H at 3 bohr from a hard wall, m = 2: a lower bound from the local energy, built term by term

An electron moves at distance r from a nucleus of charge 1 fixed at the origin. A hard wall confines it to z ≥ −3. E is the lowest level with angular momentum 2 about the z axis. In atomic units
  H = −∇²/2 + V, with V = −1/r.
A large variational calculation gives E ≈ −0.0405084 (computed), and the continuum for this symmetry starts at 0. The task is to prove a lower bound without a basis set.

The configurations are |z| ≤ r with z ≥ −3. The lowest state is unique and has no nodes beyond those that its symmetry forces, so it is χ times a function of r and z, where χ = (x + iy)². As ∇²χ = 0, ∇²(χf) = χΔf, where Δf = ∇²f + 2∇χ·∇f/χ. Then
  |∇r|² = 1, |∇z|² = 1, ∇r·∇z = z/r, Δr = 6/r, Δz = 0.

The local energy of φ = χ exp(−S) is
  W = Hφ/φ = V + ΔS/2 − |∇S|²/2.
For any state ψ of this form, integration by parts gives ⟨ψ|H − W|ψ⟩ = ∫|∇ψ − ψ∇φ/φ|²/2 ≥ 0, so E ≥ inf W (Barta's inequality). Here S must be finite inside the region. It may have cusps, but no kink across a surface, which would add a delta function to W. W is concave in the coefficients of S, so optimizing them is a convex problem with one constraint for each configuration, and only a few constraints are active. Adding a multiple of f to S changes W at the rate Δf/2 − ∇S·∇f. It can raise the best bound by at most its coefficient times the sum of these rates, weighted by the active constraints' Lagrange multipliers. Limits are for ε → 0⁺. Where W diverges, the constraint is that its leading coefficient is not negative, and the rates are those of that coefficient. The rates use the printed coefficients. Multipliers and optimized values are only computed. The multipliers add up to 1, apart from those where W diverges, and negligible ones are left out. “Proved” means that W ≥ the bound, with its denominators cleared, was verified rigorously for all configurations by Bernstein subdivision. Proved bounds are rounded down, and the gaps and their percentages come from the bounds and E as printed.

Start with S = αr + βz + γ ln(3 + z), for which
  W = (3α − 1)/r − α²/2 − γ/(2(3 + z)²) − (β + γ/(3 + z))²/2 − αz(β + γ/(3 + z))/r.
With γ = 0, β = 0 and α = 0.334, E ≥ −0.0558 is proved, which leaves a gap of 0.015 to the computed E.
At the optimum, the active constraints are:
  (1) r = 1/ε + 10, z = 10 (far away, at 90° to +z): W → −α²/2 − β²/2 − βγ/13 − γ²/338 − γ/338, multiplier 0.534
  (2) r = 2/ε, z = 1/ε (far away, at 60° to +z): W → −α²/2 − αβ/2 − β²/2, multiplier 0.3
  (3) r = 1.4, z = −1.4 (along −z): multiplier 0.16
  (4) r = 100, z = −0.5 (at 90° to +z): multiplier 0.006
Constraint (1) lies on r = 1/ε + z, where
  W → −α²/2 − γ/(2(3 + z)²) − (β + γ/(3 + z))²/2.

Each new term comes from a scan of simple ones, with constants sized from the variational wave function. Every candidate in turn is added, with all the coefficients roughly optimized, and one is picked by how much of the gap it closes, with a penalty for a long Δf. The other candidates shown are sampled afterwards, favouring those that gain, but leaving out any that beat it or nearly tie. Pairs of the candidates shown are tried too, though some may be skipped. A pair is kept only if it looks clearly better than those tried that include the term picked and have no tiny coefficient. The search also tries dropping a term that it added earlier, or changing any constant in it. These tries are reported only when they are adopted.

Round 1. About 50 candidates are tried for a term δf, including these:
  f = r²/(5 + r), Δf = 14/(5 + r) − 10r/(5 + r)² + 2r²/(5 + r)³.
  f = z³/(5 + r)³, Δf = 6z/(5 + r)³ − 36z³/(r(5 + r)⁴) + 12z³/(5 + r)⁵.
  f = r²/(30 + r), Δf = 14/(30 + r) − 10r/(30 + r)² + 2r²/(30 + r)³.
  f = z/(5 + r), Δf = 2z/(5 + r)³ − 8z/(r(5 + r)²).
With all the coefficients optimized again:
  f | rates at (1), (2), (3), (4) | weighted sum | best δ | bound
  r²/(5 + r) | −0.33, −0.33, 0.80, −0.30 | −0.15 | −0.25 | −0.0461
  z³/(5 + r)³ | 0, 0, 0.0093, −0.0000013 | 0.0015 | no gain (meaning under about 1% of what is left to gain)
  r²/(30 + r) | −0.33, −0.33, 0.19, −0.29 | −0.25 | −0.19 | −0.0475
  z/(5 + r) | 0, 0, 0.13, 0.0000021 | 0.021 | no gain
Keep r²/(5 + r), so that S = αr + βz + γ ln(3 + z) + δr²/(5 + r).
With δ = −0.25, γ = −0.47, β = 0.002 and α = 0.55, E ≥ −0.0463 is proved, which leaves a gap of 0.0058.
At the optimum, the active constraints are:
  (1) r = 10.9, z = 3.6 (at 71° to +z): multiplier 0.96
  (2) r = 2.1, z = −2.1 (along −z): multiplier 0.04
Constraint (2) lies on r = −z, where
  W = (1 − 3α)/z − γ/(2(3 + z)²) + 7δ/(5 − z) + 5δz/(5 − z)² + δz²/(5 − z)³ − (α − β − γ/(3 + z) − 2δz/(5 − z) − δz²/(5 − z)²)²/2.

Round 2. About 45 candidates are tried for a term ηf, including these:
  f = ln(5 + r), Δf = 6/(r(5 + r)) − 1/(5 + r)².
  f = z/(5 + r)², Δf = 6z/(5 + r)⁴ − 16z/(r(5 + r)³).
  f = r², Δf = 14. It makes ε²W → −2η² at r = 1/ε, z = 0, so η = 0.
  f = ln(10 + r), Δf = 6/(r(10 + r)) − 1/(10 + r)².
One more from the sample is left out, because its weighted sum of rates is unreliable.
With all the coefficients optimized again:
  f | rates at (1), (2) | weighted sum | best η | bound
  ln(5 + r) | −0.0037, 0.058 | −0.0012 | −0.17 | −0.0460
  z/(5 + r)² | −0.000098, 0.028 | 0.0010 | 2.5 | −0.0443
  ln(10 + r) | −0.0024, 0.037 | −0.00082 | −0.17 | −0.0461
Keep z/(5 + r)², so that S = αr + βz + γ ln(3 + z) + δr²/(5 + r) + ηz/(5 + r)².
With η = 2.6, δ = −0.23, γ = −0.59, β = −0.006 and α = 0.528, E ≥ −0.0445 is proved, which leaves a gap of 0.0040.
At the optimum, the active constraints are:
  (1) r = 10.4, z = 2.1 (at 78° to +z): multiplier 0.64
  (2) r = 6.8, z = 6.8 (along +z): multiplier 0.21
  (3) r = 1/ε + 70, z = 70 (far away, at 90° to +z): W → −α²/2 − αδ − β²/2 − βγ/73 − γ²/10658 − δ²/2 − γ/10658, multiplier 0.13
  (4) r = 2.2, z = −2.2 (along −z): multiplier 0.02
Constraint (2) lies on r = z, where
  W = (3α − 1)/z − γ/(2(3 + z)²) + 7δ/(5 + z) − 5δz/(5 + z)² − 8η/(5 + z)³ + δz²/(5 + z)³ + 3ηz/(5 + z)⁴ − (α + β + γ/(3 + z) + 2δz/(5 + z) + η/(5 + z)² − δz²/(5 + z)² − 2ηz/(5 + z)³)²/2.

Round 3. About 45 candidates are tried for a term ζf, including these:
  f = ln(20 + r − z), Δf = 6/(r(20 + r − z)) − 2/(20 + r − z)² + 2z/(r(20 + r − z)²).
  f = r²/(30 + r).
  f = z/(50 + r²), Δf = 8r²z/(50 + r²)³ − 18z/(50 + r²)².
  f = ln(3 + r − z), Δf = 6/(r(3 + r − z)) − 2/(3 + r − z)² + 2z/(r(3 + r − z)²).
  f = z³/(5 + r)³.
  f = 1/(10 + r − z), Δf = −6/(r(10 + r − z)²) + 4/(10 + r − z)³ − 4z/(r(10 + r − z)³).
  f = z/(10 + r)², Δf = 6z/(10 + r)⁴ − 16z/(r(10 + r)³).
With all the coefficients optimized again:
  f | rates at (1), (2), (3), (4) | weighted sum | best ζ | bound
  ln(20 + r − z) | −0.0029, 0.022, 0, −0.040 | 0.0020 | 0.46 | −0.0440
  r²/(30 + r) | 0.0099, 0.075, −0.30, 0.057 | −0.016 | −0.014 | −0.0441
  z/(50 + r²) | 0.00028, −0.0053, 0, 0.023 | −0.00047 | −2.4 | −0.0436
  ln(3 + r − z) | −0.011, 0.15, 0, −0.16 | 0.021 | 0.15 | −0.0434
  z³/(5 + r)³ | 0.0018, −0.032, 0, 0.042 | −0.0047 | −0.12 | −0.0440
  1/(10 + r − z) | 0.00042, −0.0044, 0, 0.0057 | −0.00054 | −2.9 | −0.0436
  z/(10 + r)² | 0.00010, −0.0016, 0, 0.0090 | −0.000092 | −6.9 | −0.0439
Keep ln(3 + r − z), so that S = αr + βz + γ ln(3 + z) + δr²/(5 + r) + ηz/(5 + r)² + ζ ln(3 + r − z).
With ζ = 0.15, η = 6, δ = −0.16, γ = −0.69, β = 0.0012 and α = 0.453, E ≥ −0.0435 is proved, which leaves a gap of 0.0030.
At the optimum, the active constraints are:
  (1) r = 10.7, z = 2.4 (at 77° to +z): multiplier 0.76
  (2) r = 5.1, z = 3.6 (at 45° to +z): multiplier 0.12
  (3) r = 1/ε, z = 1/ε (far away, along +z): W → −α²/2 − αβ − αδ − β²/2 − βδ − δ²/2, multiplier 0.11
  (4) r = 2.3, z = −2.3 (along −z): multiplier 0.01

Round 4. About 45 candidates are tried for a term κf, including these:
  f = ln(13 + z), Δf = −1/(13 + z)².
  f = 1/(6 + z), Δf = 2/(6 + z)³.
  f = z²/(200 + r²), Δf = 2/(200 + r²) − 22z²/(200 + r²)² + 8r²z²/(200 + r²)³.
  f = ln(33 + z), Δf = −1/(33 + z)².
  f = ln(100 + z²), Δf = 2/(100 + z²) − 4z²/(100 + z²)².
With all the coefficients optimized again:
  f | rates at (1), (2), (3), (4) | weighted sum | best κ | bound
  ln(13 + z) | 0.00080, −0.011, 0, 0.12 | 0.00049 | 0.076 | −0.04333
  1/(6 + z) | 0.00105, 0.00276, 0, −0.0789 | 0.00034 | 2.2 | −0.04312
  z²/(200 + r²) | 0.0037, −0.0024, 0, −0.026 | 0.0023 | 0.56 | −0.04255
  ln(33 + z) | 0.00087, −0.0045, 0, 0.043 | 0.00055 | 0.23 | −0.04328
  ln(100 + z²) | 0.010, −0.0028, 0, −0.050 | 0.0068 | 0.14 | −0.04284
Keep z²/(200 + r²), so that S = αr + βz + γ ln(3 + z) + δr²/(5 + r) + ηz/(5 + r)² + ζ ln(3 + r − z) + κz²/(200 + r²).
With κ = 0.6, ζ = 0.4, η = 9, δ = −0.06, γ = −0.709, β = 0.0006 and α = 0.3455, E ≥ −0.0426 is proved, which leaves a gap of 0.0021.

In all, S = 0.3455r + 0.0006z − 0.709 ln(3 + z) − 0.06r²/(5 + r) + 9z/(5 + r)² + 0.4 ln(3 + r − z) + 0.6z²/(200 + r²)
gives E ≥ −0.0426. The gap is 14% of the first one, and 5.2% of the binding energy. Optimized, all the terms give −0.0425, and leaving out one that was added earlier would give:
  without r²/(5 + r): −0.0426
  without z/(5 + r)²: −0.0460
  without ln(3 + r − z): −0.0442